Completing the square for a linear-plus-quadratic potential in three dimensions

(a) A particle in three dimensions has H = −∇² + V with V = r²/2 − r/4 (ħ²/2m = 1). E₀ is its lowest energy with angular momentum ℓ = 2. Bound E₀ from below by factorizing H, and from above by a trial state.
(b) As in (a), with V = r²/2 − r/2.
(c) As in (a), with V = r²/2 − 4r.

Bounds are rounded outwards (lower ones down, upper ones up). Gaps, and the percentages by which bounds miss, come from the rounded numbers as printed.

(a) Writing ψ = r²Yf(r), with Y a spherical harmonic, makes f a radial function in 7 dimensions, with ∇²f = f″ + 6f′/r and weight r⁶.

For real W(r), integrating ‖f′ + Wf‖² by parts gives H = A†A + U, with A = d/dr + W and U = V + div W − W², where div W = W′ + 6W/r (it is enough to treat f that vanish near r = 0). As A†A ≥ 0, E₀ ≥ inf U, and a number lies under U if the difference can be written with no negative term.

With W = ar, U = (1/2 − a²)r² − r/4 + 7a, and inf U is largest near a = 0.667. For W = 2r/3,
  div W = 14/3 and W² = 4r²/9
  U = r²/18 − r/4 + 14/3
  U − 421/96 = r²/18 − r/4 + 9/32 = (1/18)(r − 9/4)² ≥ 0
so E₀ ≥ 421/96 > 4.3854.

Upper bound. The mean energy of any trial state is at least E₀. The state f = e^(−a²r²/2) has ⟨rⁿ⁺²⟩/⟨rⁿ⟩ = (n + 7)/(2a²) and ⟨r⟩ = 16/(5√π·a), and kinetic energy 7a²/2. So ⟨H⟩ = 7a²/2 + 7/(4a²) − 4/(5√π·a), which has a minimum near a = 0.818, and a = 41/50 gives E₀ ≤ 11767/5000 + 4375/1681 − 40/(41√π) < 4.4056.

So 4.3854 ≤ E₀ ≤ 4.4056, a gap of 0.45% of the height above the bottom of the well (4.44). Numerically (uncertified) E₀ ≈ 4.40539. On the same scale the lower bound misses it by 0.45%, and the upper by 0.0047%. In the numerical state, ⟨A†A⟩ makes up 1% of E₀ − 421/96 and ⟨U − 421/96⟩ the other 99%.

(b) With W = ar, U = (1/2 − a²)r² − r/2 + 7a, and inf U is largest near a = 0.628. For W = 5r/8,
  div W = 35/8 and W² = 25r²/64
  U = 7r²/64 − r/2 + 35/8
  U − 213/56 = 7r²/64 − r/2 + 4/7 = (7/64)(r − 16/7)² ≥ 0
so E₀ ≥ 213/56 > 3.8035.

Upper bound. The state f = e^(−a²r²/2) has ⟨rⁿ⁺²⟩/⟨rⁿ⟩ = (n + 7)/(2a²) and ⟨r⟩ = 16/(5√π·a), and kinetic energy 7a²/2. So ⟨H⟩ = 7a²/2 + 7/(4a²) − 8/(5√π·a), which has a minimum near a = 0.794, and a = 79/100 gives E₀ ≤ 43687/20000 + 17500/6241 − 160/(79√π) < 3.8458.

So 3.8035 ≤ E₀ ≤ 3.8458, a gap of 1.1% of the height above the bottom of the well (3.97). Numerically (uncertified) E₀ ≈ 3.84493. On the same scale the lower bound misses it by 1.0%, and the upper by 0.022%. In the numerical state, ⟨A†A⟩ makes up 2% of E₀ − 213/56 and ⟨U − 213/56⟩ the other 98%.

(c) With W = ar, U = (1/2 − a²)r² − 4r + 7a, and inf U is largest near a = 0.189. For W = r/6,
  div W = 7/6 and W² = r²/36
  U = 17r²/36 − 4r + 7/6
  U + 22/3 = 17r²/36 − 4r + 17/2 = (17/36)(r − 72/17)² + 1/34 ≥ 0
so E₀ ≥ −22/3 > −7.334.

Upper bound. Take f = φ = r⁹ e^(−3r), so that f′/φ = 9/r − 3. Averaging over the normalized φ², ⟨rⁿ⁺¹⟩/⟨rⁿ⟩ = (n + 25)/6, so ⟨1/r²⟩ = 3/46, ⟨1/r⟩ = 1/4, ⟨r⟩ = 25/6 and ⟨r²⟩ = 325/18. Then
  kinetic = ⟨9 − 54/r + 81/r²⟩ = 9 − 27/2 + 243/46 = 18/23
  potential = ⟨r²/2 − 4r⟩ = 325/36 − 50/3 = −275/36
and E₀ ≤ 18/23 − 275/36 = −5677/828 < −6.856.

So −7.334 ≤ E₀ ≤ −6.856, a gap of 43% of the height above the bottom of the well (1.12). Numerically (uncertified) E₀ ≈ −6.8836. On the same scale the lower bound misses it by 40%, and the upper by 2.5%. In the numerical state, ⟨A†A⟩ makes up 25% of E₀ + 22/3 and ⟨U + 22/3⟩ the other 75%.